The ground-state spin of spins 1/2 and 2 on a 10-site fragment of the triangular lattice

Sites 1, 2, 7, 10 have spin s = 1/2; sites 3, 4, 5, 6, 8, 9 have spin s = 2. H = Σ J Sᵢ·Sⱼ over 14 bonds:
J = 3 on 1–2, 4–7, 5–10, 7–8, 9–10
J = 2 on 1–4, 2–5, 3–7, 6–10
J = 1 on 3–4, 4–8, 5–6, 5–9, 8–9
Without diagonalizing, which total spin from 0 to 14 has the least energy E(S)? M is the total Sᶻ.

Bounds, including those in the coupled state's steps, are rounded outwards (lower ones down, upper ones up). Differences and the percentage come from the printed bounds.

Lieb–Mattis fails on the loop 3–4–7–3, with its 3 antiferromagnetic bonds. A best collinear state turns 2, 4, 6, 7, 9 down and frustrates 4–7, 5–10, for an energy −40.75 + 2×6 = −28.75 and |M| = 0.

S(A) sums the spins on the sites A, and a ⊗ b → c gives the sizes of two spins and of their sum. In a coupled state Sᵢ acts as gᵢS(A) (projection theorem), with g = 1 at first. Joining A to B adds the energy K times the product S(A)·S(B), where K = Σ J gᵢgⱼ over the bonds between them:
  Align S(3,8) to 4: g = 1/2.
  Align S(6,9) to 4: g = 1/2.
  S(6,9) with S₁₀, 4 ⊗ 1/2 → 7/2: product (15.75 − 20 − 0.75)/2 = −2.5, K = 2×(1/2) + 3×(1/2) = 2.5, energy −6.25; g scales by (20 − 2.5)/15.75 = 10/9 and −1/9.
  S₂ with S(6,9,10), 1/2 ⊗ 7/2 → 4: product (20 − 0.75 − 15.75)/2 = 1.75, K = 0, energy 0; g scales by (0.75 + 1.75)/20 = 1/8 and 7/8.
  S(2,6,9,10) with S₅, 4 ⊗ 2 → 2: product (6 − 20 − 6)/2 = −10, K = 2×(1/8) + 2×1×(35/72) + 3×(−7/72) = 67/72, energy −335/36; g scales by (20 − 10)/6 = 5/3 and −2/3.
  S(3,8) with S₇, 4 ⊗ 1/2 → 7/2: product (15.75 − 20 − 0.75)/2 = −2.5, K = 2×(1/2) + 3×(1/2) = 2.5, energy −6.25; g scales by (20 − 2.5)/15.75 = 10/9 and −1/9.
  S(2,5,6,9,10) with S₄, 2 ⊗ 2 → 4: product (20 − 6 − 6)/2 = 4, K = 0, energy 0; g scales by 1/2 and 1/2.
  S₁ with S(3,7,8), 1/2 ⊗ 7/2 → 4: product (20 − 0.75 − 15.75)/2 = 1.75, K = 0, energy 0; g scales by (0.75 + 1.75)/20 = 1/8 and 7/8.
  S(1,3,7,8) with S(2,4,5,6,9,10), 4 ⊗ 4 → 0: product (0 − 20 − 20)/2 = −20, K = 3×(5/48)×(1/8) + 2×(1/8)×(1/2) + 2×1×(35/72)×(1/2) + 3×(−7/72)×(1/2) + 1×(175/432)×(35/72) = 5453/7776, energy < −14.025.
So min E ≤ −2×6.25 − 335/36 − 14.025 < −35.830, with S = 0. A matrix-product state certifies E(0) ≤ −36.837. Any sector with a lower bound above that is out.

Split H − 4.4M into solvable pieces, whose minima add up to a lower bound. M′ is a piece's own M:
  3 S₁·S₂ − 3M′ is least at 1/2 ⊗ 1/2 → 0: 3×(−0.75) − 3×0 = −2.25
  1.6 S₁·S₄ is least at 1/2 ⊗ 2 → 3/2: 1.6×(−1.5) = −2.4; likewise S₂·S₅
  0.6 S₃·S₇ − 1.4M′ is least at 2 ⊗ 1/2 → 3/2: 0.6×(−1.5) − 1.4×(3/2) = −3; likewise S₆·S₁₀
  0.6 S₇·S₈ is least at 1/2 ⊗ 2 → 3/2: 0.6×(−1.5) = −0.9; likewise S₉·S₁₀
  S₈·S₉ − 2.9M′ is least at 2 ⊗ 2 → 2: −3 − 2.9×2 = −8.8
  0.4 S₄·S(1,3) − 1.4M′ is least at 2 ⊗ 5/2 → 5/2: 0.4×(−3) − 1.4×(5/2) = −4.7; likewise S₅·S(2,6)
  0.6 S₇·S(4,8) is least at 1/2 ⊗ 4 → 7/2: 0.6×(−2.5) = −1.5; likewise S₁₀·S(5,9)
  0.8 S₇·S(3,4,8) is least at 1/2 ⊗ 6 → 11/2: 0.8×(−3.5) = −2.8; likewise S₁₀·S(5,6,9)
  0.3 S(3,4,7)² − 1.5M′ is least at spin 3/2: 0.3×3.75 − 1.5×(3/2) = −1.125; likewise S(5,6,10)²
  0.5 S(4,7,8)² − 1.5M′ is least at spin 1/2: 0.5×0.75 − 1.5×(1/2) = −0.375; likewise S(5,9,10)²
Bonds in several pieces get their full J: 1.6 + 0.4 = 2 on 1–4; 0.6 + 0.4 = 1 on 3–4; 0.8 + 2×0.6 = 2 on 3–7; 1 + 0.8 + 2×0.6 = 3 on 4–7, 7–8 (and bonds equivalent by symmetry). The pieces' fields total 3 + 1.4 = 4.4 on 1, 2; 1.5 + 2×1.4 = 4.3 on 3, 6; 2×1.5 + 1.4 = 4.4 on 4, 5, 7, 10; 2.9 + 1.5 = 4.4 on 8, 9. The field missing on single spins costs at most 2×0.1×2 = 0.4. Subtract the squares' s(s+1) terms, 20.4. The sum is −2.25 − 2×2.4 − 2×3 − 2×0.9 − 8.8 − 2×4.7 − 2×1.5 − 2×2.8 − 2×1.125 − 2×0.375 − 0.4 − 20.4 = −65.45, so at M = S, E(S) ≥ −65.45 + 4.4S. That reaches −36.837 at S ≈ 6.50, and excludes S ≥ 7.

A moment bound minimizes ⟨H⟩ requiring only ⟨O†O⟩ ≥ 0 for spin polynomials O of a given degree (at degree 3, scalars and vectors on connected sites), and that S² acts as S(S+1) in the moments used. Optimality adds two facts about a sector's lowest state: ⟨[H, Sᵢ·Sⱼ×Sₖ]⟩ = 0, and ⟨[O, [H, O]]⟩ ≥ 0 for O = Σ c Sᵢ·Sⱼ. Certified bounds on E(S) (costs are for S = 0), with a dash where one wasn't run:
S | multiplets | degree 1 (25 moments, <0.1 s) ≥ | degree 2 (472, 0.4 s) ≥ | + optimality (472, 0.7 s) ≥ | + degree 3 (1593, 4 s) ≥ | trial ≤
0 | 930 | −49.619 | −36.953 | −36.909 | −36.844 | −36.837
1 | 2610 | −49.323 | −36.662 | −36.608 | −36.493 | −36.466
2 | 3810 | −48.723 | −35.998 | – | – | –
3 | 4370 | −47.794 | −34.901 | – | – | –
4 | 4290 | −46.452 | −33.301 | – | – | –
5 | 3715 | −44.627 | −31.115 | – | – | –
6 | 2875 | −42.259 | −28.268 | – | – | –
The spins not listed are already excluded.

Degree 1 removes none; degree 2 removes S = 1 to 6. E(0) is enclosed to 0.007 (0.019% of 36.837). So the ground state has S = 0, as the collinear state suggests. The lowest level of another spin lies between −36.493 + 36.837 = 0.344 and −36.466 + 36.844 = 0.378 higher.

Uncertified, symmetrized ⟨Sᵢ·Sⱼ⟩ at S = 0 in the last relaxation (trial state in brackets), for one bond of each symmetry class: −0.32 (−0.32) on 1–2, −1.33 (−1.33) on 1–4, −5.10 (−5.10) on 3–4, −1.04 (−1.04) on 3–7, 0.84 (0.84) on 4–7, −4.14 (−4.14) on 4–8, −1.38 (−1.38) on 7–8, −4.69 (−4.69) on 8–9.